A two-dimensional donor in a disc with a magnetic field and a flux line: local-energy bounds

In effective atomic units, H = ½(−i∇ + A)² − 1/r acts in the 2D continuum region r < 5, with ψ = 0 at r = 5. The vector potential A_φ = 0.125r + 0.25/r describes a uniform field B = 0.25 and a line of 0.25 flux quanta at the centre. States go as e^(imφ). The wave function is regular at r = 0. Bound E, the second level with m = 1, from both sides. Levels are counted within that sector.

Bounds, including intermediate ones, are rounded outwards (lower ones down, upper ones up). Gaps and shortfalls come from the printed numbers.

Here ½(m/r + A_φ)² = 0.78125/r² + 5/32 + 0.0078125r², so the kinetic energy has angular momentum 5/4. The terms 5/32 + 0.0078125r² are at least 5/32. Removing the wall at r = 5 lowers every level, to the Coulomb level n = 5/4 + 3/2 = 11/4, so E ≥ −1²/(2·2.75²) + 5/32 ≥ 0.09013. A share 0.39 of the kinetic energy holds −1/r above its level n = 7/4, −(8/49)/0.39. The other 0.61 sees the empty cavity, whose second level exceeds 1.087, so E ≥ 0.61·1.087 − (8/49)/0.39 + 5/32 ≥ 0.4006. The tangent 1/r ≤ (21/32)/r² + 8/21 turns the empty cavity's Bessel order 5/4 into 1/2. That function's second positive zero exceeds 6.283, so E ≥ 6.283²/50 − 8/21 + 5/32 ≥ 0.5648.

Put r = 5x and write the radial function as r^(5/4) f(x). On 0 < x < 1,
  Hf = [−64x f″ − 224f′ − (640 − 500x − 625x³)f]/(3200x).
The boundary condition is f(1) = 0. Any such f with one simple node and a bounded local energy e = Hf/f is the second eigenfunction of H − e, with eigenvalue 0, so E lies between the extremes of e. The node is put at x = 1/2. For e to stay finite, f needs f′(0) = −(20/7)f(0) (the cusp), f″(1) = −(7/2)f′(1) and f″(1/2) = −7f′(1/2).

Degree 5 allows:
  f = (1 − x)(1 − 2x)(1743 + 249x − 3432x² + 1780x³) = 1743 − 4980x − 693x² + 12574x³ − 12204x⁴ + 3560x⁵,
  f′ = −4980 − 1386x + 37722x² − 48816x³ + 17800x⁴,
  f″ = −1386 + 75444x − 146448x² + 71200x³,
  3200x·Hf = 4457868x − 15324624x² + 13002971x³ + 2441060x⁴ − 8813525x⁵ + 9638750x⁶ − 7627500x⁷ + 2225000x⁸,
  e = (4457868 − 1951020x − 1765825x² + 1045625x³ − 2145000x⁴ + 1112500x⁵)/(5577600 + 796800x − 10982400x² + 5696000x³).
Expand both polynomials in x^j(1 − x)^(5 − j):
j | numerator | denominator | ratio
0 | 4457868 | 5577600 | 0.799
1 | 20338320 | 28684800 | 0.709
2 | 35008775 | 47980800 | 0.730
3 | 28620710 | 33305600 | 0.859
4 | 9134035 | 9520000 | 0.959
5 | 754148 | 1088000 | 0.693
The denominators are positive, so f has no other zero and e is a weighted mean of the ratios. Rows 5 and 4, rounded outwards, prove 0.693 ≤ E ≤ 0.960. Subdivision sharpens that to 0.693 ≤ E ≤ 0.851, with e least at x = 1.

The next level in the sector is Δ ≈ 1.07 higher. Polynomials that share a numerical solution's node, near x = 0.4888, are fitted to flatten e about its energy. Checked exactly, they give:
degree | lower | upper | gap/Δ | seconds
7 | 0.782 | 0.811 | 0.027 | 0.01
9 | 0.79687 | 0.79786 | 9.3e-4 | 0.02
11 | 0.797318 | 0.797350 | 3.0e-5 | 0.03
13 | 0.79733309 | 0.79733388 | 7.4e-7 | 0.03

At E ≈ 0.797333 the eigenfunction's series begins 1 − 2.86x − 0.387x² + 5.79x³ − 1.37x⁴ − 5.32x⁵, and f/1743 begins 1 − 2.86x − 0.398x² + 7.21x³ − 7.00x⁴ + 2.04x⁵. The printed f of degree 5 has ⟨r⟩ ≈ 2.642, against 2.675 for the eigenfunction (both uncertified). Its bounds are 0.15 Δ apart, while its mean energy is only 7.3e-4 Δ below E (from unrounded values). With the node held at 1/2, the fit of degree 13 gives only 0.73 ≤ E ≤ 0.85, a gap of 0.11 Δ. The comparison bounds fall short of the best upper bound by 0.66 Δ (free atom), 0.37 Δ (shared kinetic energy) and 0.22 Δ (inverse-square tangent).

Local-energy bounds on the lowest level at five values of m:
m | lower | upper
1 | 0.1287 | 0.1288
0 | −0.8482 | −0.8481
−1 | −0.3640 | −0.3639
−2 | −0.0650 | −0.0649
−3 | 0.1489 | 0.1490
So E lies above the lowest levels of m = 1, 0, −1, −2 and −3.